Two electrons in an elliptic quantum dot

Two electrons in a trap with frequencies 1 and 1.8 have the relative Hamiltonian H = p² + ¼[x² + 3.24y²] + λ/r on ℝ², in oscillator units, with λ = 2. E₁ ≤ E₂ ≤ … are its triplet levels that are odd in x and even in y.

Bounds, including ρ, are rounded outwards (lower ones down, upper ones up). Gaps come from the printed numbers.

At λ = 0, the levels (i + ½) + 1.8(j + ½), with i odd and j even, begin with 2.4 at (1, 0), 4.4 at (3, 0), 6 at (1, 2), 6.4 at (5, 0) and 8 at (3, 2). The tangent 2/r ≥ 3/2.13 − r²/2.13³ takes 0.4139 off each squared trap frequency, leaving modes 0.7656 and 1.6811. So E₁ ≥ 3.397 from 1.4085 + 1.5 × 0.7656 + 0.5 × 1.6811 and E₂ ≥ 4.928 from 1.4085 + 3.5 × 0.7656 + 0.5 × 1.6811.

Trial functions are rᵏ cos lθ exp(−0.325r²), with θ the angle from the x axis and |l| ≤ k ≤ D. H sends rᵏ to (l² − k²)rᵏ⁻² + λrᵏ⁻¹ + (1.3k + 1.3)rᵏ + (0.3875 − 0.56 cos²θ)rᵏ⁺², and between l = 1, 3 and 5, cos²θ has diagonal 3/4, 1/2, 1/2 and couplings 1/4 and 1/4.

Levels rise with λ, and if Eₙ₊₁ ≥ ρ, a state with mean η < ρ and variance σ² proves Eₙ ≥ η − σ²/(ρ − η). So start from E₅ ≥ 8, and raise λ while the Ritz value of E₄ (D = 28) stays under that.
λ | Ritz values just below η | η − σ²/(ρ − η) | from here on
2 | 3.62, 5.43, 6.94 | 7.3356 − (5.1×10⁻¹⁴)/(8 − 7.3356) | E₄ ≥ 7.335

At λ = 2, take ρ = 7.335. On the lowest three Ritz vectors, each negative eigenvalue μ of H − ρ against (H − ρ)² gives one of Lehmann's lower bounds ρ + 1/μ, from E₃ down. E₁'s gap is relative to its Coulomb shift 1.22.
D | functions | E₃ | E₂ | E₁ | σ² for E₁ | gap | time
4 | 6 | [5.28, 7.18] | [3.66, 5.62] | [3.01, 3.63] | 0.063 | 51% | 7 ms
6 | 12 | [6.67, 6.96] | [5.391, 5.453] | [3.6153, 3.6168] | 0.0049 | 0.12% | 9 ms
8 | 20 | [6.911, 6.937] | [5.4284, 5.4347] | [3.616039, 3.616112] | 0.00027 | 0.0060% | 10 ms
12 | 42 | [6.935243, 6.935304] | [5.433217, 5.433244] | [3.61608595, 3.61608608] | 4.7×10⁻⁷ | 1.1×10⁻⁵% | 20 ms
16 | 72 | [6.935301979, 6.935302045] | [5.433240018, 5.433240077] | [3.616086050, 3.616086051] | 5.8×10⁻¹⁰ | 8.2×10⁻⁸% | 40 ms
For E₁ alone, ρ = 4.928 would have served too. E₁'s trial state has weights 0.9398, 0.0578, 0.0023 in l = 1, 3, 5, and under 0.0001 in each other l.